Charge transfer with six strictly correlated electrons on 11 sites of a Lieb lattice

A finite lattice model has six electrons, at most one per site. The sites are A (2,0), B (0,1), C (2,1), D (3,1), E (2,2), F (0,3), G (1,3), H (2,3), J (3,3), K (0,4), L (2,4):

      A
  B   C D
      E
  F G H J
  K   L

The Coulomb pair energy 36/r is rounded to w = 36, 25, 18, 16, 13, 12, 11, 10, 9, 8, 8 at squared distances r² = 1, 2, 4, 5, 8, 9, 10, 13, 16, 18, 20. For 0 ≤ x ≤ 0.8 the mean occupations are ρ = A 0.7, B 0.5, C 0.2 + x, D 0.7, E 0.1 + x, F 0.7, G 0.9 − x, H 0.6, J 0.3, K 0.3, L 1 − x. A plan is a mixture of configurations (lists of occupied sites) with these means, and V(x) is the least mean repulsion of any plan.

The pair energies are
   B  C  D  E  F  G  H  J  K  L
A 16 36 25 18 10 11 12 11  8  9
B    18 12 16 18 16 13 10 12 10
C       36 36 13 16 18 16 10 12
D          25 10 13 16 18  8 11
E             16 25 36 25 13 18
F                36 18 12 36 16
G                   36 18 25 25
H                      36 16 36
J                         11 25
K                            18

Lower bounds. For a potential u on the sites, let c be the least of repulsion minus summed u over the 462 configurations. Averaging over a plan gives V(x) ≥ c + Σ u_i ρ_i(x), a line of slope u_C + u_E − u_G − u_L. Each u below is optimal at the stated x, and a configuration that attains c is in brackets.
1. At x = 0, u = (0, 0, 18, 7, 32, 36, 52, 50, 16, 17, 26) has c = 232 − 119 = 113 (ABDFHL) and Σuρ = 149.6 − 28x, so V ≥ 262.6 − 28x.
2. At x = 0.8, u = (24, 0, 64, 31, 54, 16, 24, 36, 13, 0, 2) has c = 271 − 171 = 100 (ABCDFH) and Σuρ = 117 + 92x, so V ≥ 217 + 92x.
3. Lines 1 and 2 cross at x = 0.38, where u = (17, 0, 44, 19, 46, 22, 39, 47, 17, 6, 15) has c = 257 − 147 = 110 (ABCFHJ) and Σuρ = 139.2 + 36x, so V ≥ 249.2 + 36x.
4. Lines 1 and 3 cross at x ≈ 0.21, where u = (9, 0, 34, 15, 43, 33, 52, 59, 22, 17, 29) has c = 232 − 145 = 87 (ABDFHL) and Σuρ = 173.9 − 4x, so V ≥ 260.9 − 4x.
5. Lines 2 and 3 cross at x ≈ 0.58, where u = (21, 0, 61, 32, 58, 25, 41, 48, 15, 6, 14) has c = 261 − 184 = 77 (ABDEFH) and Σuρ = 158.6 + 64x, so V ≥ 235.6 + 64x.
6. Lines 1 and 4 cross at x ≈ 0.07, where u = (2, 0, 27, 14, 39, 33, 52, 55, 21, 14, 26) has c = 232 − 130 = 102 (ABDFHL) and Σuρ = 159.9 − 12x, so V ≥ 261.9 − 12x.
7. Lines 3 and 4 cross at x ≈ 0.29, where u = (9, 0, 34, 13, 43, 30, 47, 54, 20, 14, 24) has c = 232 − 130 = 102 (ABDFHL) and Σuρ = 156.4 + 6x, so V ≥ 258.4 + 6x.
8. Lines 3 and 5 cross at x ≈ 0.49, where u = (21, 0, 48, 23, 46, 22, 39, 47, 17, 6, 15) has c = 257 − 155 = 102 (ABCFHJ) and Σuρ = 145.6 + 40x, so V ≥ 247.6 + 40x.
9. Lines 2 and 5 cross at x ≈ 0.66, where u = (24, 0, 64, 31, 54, 17, 29, 41, 13, 1, 7) has c = 271 − 177 = 94 (ABCDFH) and Σuρ = 130.5 + 82x, so V ≥ 224.5 + 82x.
10. Lines 1 and 6 cross at x ≈ 0.04, where u = (2, 0, 22, 9, 34, 28, 52, 50, 16, 9, 26) has c = 232 − 115 = 117 (ABDFHL) and Σuρ = 145.4 − 22x, so V ≥ 262.4 − 22x.
11. Lines 4 and 6 cross at x ≈ 0.13, where u = (8, 0, 33, 17, 42, 33, 52, 58, 24, 17, 29) has c = 232 − 145 = 87 (ABDFHL) and Σuρ = 174.3 − 6x, so V ≥ 261.3 − 6x.
12. Lines 3 and 7 cross at x ≈ 0.31, where u = (17, 0, 42, 19, 44, 22, 39, 47, 18, 6, 16) has c = 257 − 146 = 111 (ABCFHJ) and Σuρ = 139.9 + 31x, so V ≥ 250.9 + 31x.
13. Lines 5 and 9 cross at x ≈ 0.62, where u = (21, 0, 61, 28, 51, 17, 29, 41, 13, 1, 7) has c = 271 − 168 = 103 (ABCDFH) and Σuρ = 125.4 + 76x, so V ≥ 228.4 + 76x.
14. Lines 3 and 12 cross at x = 0.34, where u = (17, 0, 43, 19, 45, 22, 39, 47, 17, 6, 15) has c = 257 − 146 = 111 (ABCFHJ) and Σuρ = 138.9 + 34x, so V ≥ 249.9 + 34x.

Upper bounds. At both ends, and wherever the highest line changes, a plan attains it:
x = 0: 0.5 ADFGHL + 0.2 BCGJKL + 0.1 ABDFHL + 0.1 ABFGJL + 0.1 BDEGKL costs 0.5·284 + 0.2·242 + 0.1·232 + 0.1·243 + 0.1·247 = 262.6.
Lines 1 and 10, x = 0.2/6 = 1/30: 13/30 ADFGHL + 1/6 BCGJKL + 2/15 ABDFHL + 1/15 BCFGJL + 1/15 BDEGKL + 1/30 ABDGHK + 1/30 ABEGKL + 1/30 ADFGJL + 1/30 AEFGJL costs (13/30)·284 + (1/6)·242 + (2/15)·232 + (1/15)·261 + (1/15)·247 + (1/30)·239 + (1/30)·240 + (1/30)·250 + (1/30)·275 = 785/3.
Lines 10 and 6, x = 0.5/10 = 0.05: 0.4 ADFGHL + 0.2 BCGJKL + 0.15 ABDFHL + 0.05 ABDGHK + 0.05 ADEFGL + 0.05 AEFGJL + 0.05 BCFGJL + 0.05 BDEGKL costs 0.4·284 + 0.2·242 + 0.15·232 + 0.05·239 + 0.05·268 + 0.05·275 + 0.05·261 + 0.05·247 = 261.3.
Lines 6 and 11, x = 0.6/6 = 0.1: 0.3 ADFGHL + 0.2 BCGJKL + 0.1 ABDFHL + 0.1 ABDGHK + 0.1 ADEFGL + 0.1 AEFGJL + 0.1 BCDFHL costs 0.3·284 + 0.2·242 + 0.1·232 + 0.1·239 + 0.1·268 + 0.1·275 + 0.1·257 = 260.7.
Lines 11 and 4, x = 0.4/2 = 0.2: 0.3 BCDFHL + 0.2 ABDGHK + 0.2 AEFGJL + 0.1 ACFGJL + 0.1 ADEGKL + 0.1 ADFGHL costs 0.3·257 + 0.2·239 + 0.2·275 + 0.1·266 + 0.1·252 + 0.1·284 = 260.1.
Lines 4 and 7, x = 2.5/10 = 0.25: 0.3 BCDFHL + 0.15 ABDGHK + 0.15 ADEFGL + 0.15 AEFGJL + 0.1 ACGHJK + 0.05 ABDFHL + 0.05 ACFGJL + 0.05 ADEGKL costs 0.3·257 + 0.15·239 + 0.15·268 + 0.15·275 + 0.1·280 + 0.05·232 + 0.05·266 + 0.05·252 = 259.9.
Lines 7 and 12, x = 7.5/25 = 0.3: 0.3 ADEFGL + 0.3 BCDFHL + 0.2 ACGHJK + 0.1 ABDFHL + 0.1 ABEGJK costs 0.3·268 + 0.3·257 + 0.2·280 + 0.1·232 + 0.1·235 = 260.2.
Lines 12 and 14, x = 1/3: 0.3 BCDFHL + 4/15 ADEFGL + 2/15 ACGHJK + 1/15 ABCFHL + 1/15 ABEGJK + 1/15 ADEGJK + 1/30 ABCFHJ + 1/30 ABDGHK + 1/30 ADEFHL costs 0.3·257 + (4/15)·268 + (2/15)·280 + (1/15)·255 + (1/15)·235 + (1/15)·254 + (1/30)·257 + (1/30)·239 + (1/30)·276 = 7837/30.
Lines 14 and 3, x = 0.7/2 = 0.35: 0.3 BCDFHL + 0.25 ADEFGL + 0.1 ACGHJK + 0.1 ADEGJK + 0.05 ABCFHJ + 0.05 ABCFHL + 0.05 ABCGHK + 0.05 ABEGJK + 0.05 ADEFHL costs 0.3·257 + 0.25·268 + 0.1·280 + 0.1·254 + 0.05·257 + 0.05·255 + 0.05·263 + 0.05·235 + 0.05·276 = 261.8.
Lines 3 and 8, x = 1.6/4 = 0.4: 0.3 BCDFHL + 0.2 ADEFGL + 0.1 ABCFHJ + 0.1 ABCGHK + 0.1 ACEGJK + 0.1 ADEFHL + 0.1 ADEGJK costs 0.3·257 + 0.2·268 + 0.1·257 + 0.1·263 + 0.1·279 + 0.1·276 + 0.1·254 = 263.6.
Lines 8 and 5, x = 12/24 = 0.5: 0.3 ACEGJK + 0.3 BCDFHL + 0.2 ABDEFH + 0.1 ACDFHL + 0.1 ADEFGL costs 0.3·279 + 0.3·257 + 0.2·261 + 0.1·278 + 0.1·268 = 267.6.
Lines 5 and 13, x = 7.2/12 = 0.6: 0.3 ACEGJK + 0.2 ABDEFH + 0.2 ACDFHL + 0.1 BCDEFH + 0.1 BCDEFL + 0.1 BCDFHL costs 0.3·279 + 0.2·261 + 0.2·278 + 0.1·301 + 0.1·267 + 0.1·257 = 274.
Lines 13 and 9, x = 3.9/6 = 0.65: 0.25 ACEGJK + 0.2 ACDFHL + 0.15 ABDEFH + 0.15 BCDEFH + 0.1 BCDEFL + 0.05 ABCDFH + 0.05 ACEFJL + 0.05 BCDEHK costs 0.25·279 + 0.2·278 + 0.15·261 + 0.15·301 + 0.1·267 + 0.05·271 + 0.05·273 + 0.05·285 = 277.8.
Lines 9 and 2, x = 7.5/10 = 0.75: 0.2 ACDEFH + 0.15 ABCDFH + 0.15 ACEFJL + 0.15 ACEGJK + 0.15 BCDEHK + 0.1 BCDEFL + 0.05 ABDEFH + 0.05 BCDEFH costs 0.2·325 + 0.15·271 + 0.15·273 + 0.15·279 + 0.15·285 + 0.1·267 + 0.05·261 + 0.05·301 = 286.
x = 0.8: 0.3 ACDEFH + 0.2 BCDEHK + 0.1 ABCDFH + 0.1 ABCEFJ + 0.1 ACEFJL + 0.1 ACEGJK + 0.1 BCDEFL costs 0.3·325 + 0.2·285 + 0.1·271 + 0.1·271 + 0.1·273 + 0.1·279 + 0.1·267 = 290.6.
Mixing neighbouring plans attains it in between, so V is exact throughout. Its greatest sag below its end-to-end chord is 13.05, and relative to that the largest gap was 84% with 2 lines, 25% with 3, 19% with 4, 6.6% with 5 to 8, 1.5% with 9 to 12 and 0.15% with 13.

At a kink two potentials are optimal, so their difference stops a combination of counts n from fluctuating:
x | slope | in every optimal plan
1/30 | −28 → −22 | 2n(C) + n(ADE) − 4n(FK) = −2
0.05 | −22 → −12 | n(ABGL) = 3
0.1 | −12 → −6 | n(AC) − n(BFG) = −1
0.2 | −6 → −4 | n(ACEH) − 2n(DJ) = 0
0.25 | −4 → 6 | 5n(GHL) + 3n(FK) + 2n(DJ) = 15, and also n(GHL) = 2
0.3 | 6 → 31 | 16n(AC) + 14n(D) + 9n(E) + 8n(B) + 6n(J) + n(H) = 39, and also n(EH) = 1
1/3 | 31 → 34 | n(CE) − n(JL) = 0
0.35 | 34 → 36 | n(CE) = 1
0.4 | 36 → 40 | n(ACD) = 2
0.5 | 40 → 64 | 13n(C) + 12n(E) + 9n(D) + 3n(F) + 2n(G) + n(H) − n(L) − 2n(J) = 25, and also n(CDE) = 2
0.6 | 64 → 76 | 7n(ABC) + 5n(J) + 3n(D) + 2n(K) − n(F) − 5n(G) = 16, and also n(DG) = 1
0.65 | 76 → 82 | n(ACDE) = 3
0.75 | 82 → 92 | 5n(GHL) + n(FK) = 6
For any bias b between 6 and 31, V(x) − bx is least at x = 0.3.